Confining the equilibrium size of ¹A₁′ in two electrons on six charges 1/2 (triangular prism)

Two electrons move in the continuum around fixed point charges: a right triangular prism with every edge R has X(1), X(2) and X(3) at its base, and X(4), X(5) and X(6) above them in that order. In atomic units Ĥ = h₁ + h₂ + 1/r₁₂ + C/R, with h = −∇²/2 − (1/2)/r_X(1) − (1/2)/r_X(2) − (1/2)/r_X(3) − (1/2)/r_X(4) − (1/2)/r_X(5) − (1/2)/r_X(6). Here C/R is the centres' exact repulsion, so C is 9·(1/4)/1 + 6·(1/4)/1.414 ≈ 3.311. The point group is D3h, with X(1) at (0.58, 0, −0.50)R and the others placed by symmetry. E(R) is the lowest level in ¹A₁′ (totally symmetric). Where is its minimum, with the shape held fixed?

Bounds are rounded outwards (lower ones down, upper ones up), C is rounded down in the bound for small R, and each chord's constant term comes from its rounded slope. Gaps and percentages come from the printed numbers, and the gaps are rounded up.

At each size, h is replaced by certified lower bounds on its levels, and 1/r₁₂ by the smaller (Q r₁₂ Q)⁻¹ on a set Q of orbital pairs. That is Bazley's lower bound on E, and it also gives a ρ below the next level. A normalized ψ of K correlated Gaussians gives the upper bound λ, with residual r = (Ĥ − λ)ψ. For a shift c that makes Ĥ + c positive, (Ĥ − E)(Ĥ − ρ)/(Ĥ + c) ≥ 0. This weighted form of Temple's inequality puts E within the gap μ(ρ + c)/(ρ − λ) of λ, for a certified μ ≥ ⟨r|(Ĥ + c)⁻¹|r⟩, rounded up far enough to cover the rounding of λ. An uncertified scan with a small basis locates the well and guides the choice of sizes. At R = 2.23, where ρ = −0.142 and c = 1.726:

K | λ | weighted gap
8 | −0.57257 | 0.00127·1.584/0.43057 ≤ 0.00468
16 | −0.573003 | 0.000196·1.584/0.431003 ≤ 0.000721
32 | −0.5730675 | 2.71×10⁻⁵·1.584/0.4310675 ≤ 0.0000996
64 | −0.5730759 | 2.86×10⁻⁶·1.584/0.4310759 ≤ 0.0000106
128 | −0.57307676 | 4.43×10⁻⁷·1.584/0.43107676 ≤ 0.00000163

The well's lowest upper bound is U = −0.57307676, at R = 2.23. Other sizes, each with its own c, can do with fewer Gaussians where they lie well above that:

R | Bazley | ρ | K | λ | weighted gap | best lower bound L | seconds
1.3 | −0.4432 | 0.369 | 8 | −0.42027 | 0.00139·2.923/0.78927 ≤ 0.00515 | −0.42542 | 10
2.02 | −0.5861 | −0.092 | 32 | −0.5694975 | 2.61×10⁻⁵·1.74/0.4774975 ≤ 0.0000952 | −0.5695927 | 21
2.19 | −0.5869 | −0.132 | 128 | −0.57298489 | 4.40×10⁻⁷·1.607/0.44098489 ≤ 0.00000161 | −0.57298650 | 150
2.218 | −0.5867 | −0.139 | 128 | −0.57307391 | 4.77×10⁻⁷·1.599/0.43407391 ≤ 0.00000176 | −0.57307567 | 140
2.23 | −0.5865 | −0.142 | 128 | −0.57307676 | 4.43×10⁻⁷·1.584/0.43107676 ≤ 0.00000163 | −0.57307839 | 180
2.234 | −0.5864 | −0.143 | 128 | −0.57307318 | 3.92×10⁻⁷·1.586/0.43007318 ≤ 0.00000145 | −0.57307463 | 140
2.265 | −0.5859 | −0.151 | 64 | −0.57297015 | 2.68×10⁻⁶·1.558/0.42197015 ≤ 0.00000990 | −0.57298005 | 41
2.45 | −0.5809 | −0.181 | 32 | −0.5700345 | 2.56×10⁻⁵·1.458/0.3890345 ≤ 0.0000960 | −0.5701305 | 15
3.8 | −0.5090 | −0.278 | 8 | −0.50458 | 0.00160·1.041/0.22658 ≤ 0.00736 | −0.5090 | 8.7
8 | −0.3519 | −0.313 | 8 | −0.3504 | 0.00169·0.874/0.0374 ≤ 0.0395 | −0.3519 | 9.7
17 | −0.3026 | −0.304 | 8 | −0.274 | no bound | −0.3026 | 15

Scaling lengths by R turns R²Ĥ into a kinetic energy plus R times a fixed potential, so R²E is concave and lies above its chords. Between sizes a and b, R²(E − U) is therefore at least its own chord less |U|(R − a)(b − R). Give each size with L > U the reach w = R√((L − U)/|U|), rounded down. By Cauchy–Schwarz, E stays above U between two sizes whose reaches add up to more than the step between them:

R | L − U | w | w + next w, against the step
1.3 | 0.14765676 | 0.659 | 0.816 > 0.72
2.02 | 0.00348406 | 0.157 | 0.1844 > 0.17
2.19 | 0.00009026 | 0.0274 | 0.03045 > 0.028
2.218 | 0.00000109 | 0.00305 | —
2.23 | −0.00000163 | no reach | —
2.234 | 0.00000213 | 0.0043 | 0.0337 > 0.031
2.265 | 0.00009671 | 0.0294 | 0.2044 > 0.185
2.45 | 0.00294626 | 0.175 | 1.445 > 1.35
3.8 | 0.06407676 | 1.27 | 6.23 > 4.2
8 | 0.22117676 | 4.96 | 16.56 > 9
17 | 0.27047676 | 11.6 | —

For small R, uniting the centres and dropping the electrons' repulsion (1s², charge 3) gives E ≥ −9 + 3.3106/R, which is at least 2.03 up to R = 0.3. Its reach there is 0.639, and 1.298 > 1 joins it to R = 1.3. For large R, the lowest level of h is above −0.2574 at R = 17 and never falls on stretching (Lieb and Simon), so from there on E ≥ −0.5148 > U. Over all R, then, E is lowest between R = 2.218 and 2.234 (±0.36%). The chords there, rounded down to R²E ≥ 2.83701262 − 2.55016778R and 2.84451177 − 2.55353063R, keep E above −0.5730814 and −0.5730784, so that minimum is in [−0.5730814, −0.57307676]. The minimum is between 0.32307676 and 0.3230814 below separated centres with one 1s electron on a charge 1/2 and one 1s electron on another charge 1/2 (−1/8 − 1/8 = −0.25), a depth known to ±0.00072%. Other ways of breaking up, or of changing shape, may lie lower. Bazley's bounds alone first exceed U at R = 1.3 and 3.8, going outwards.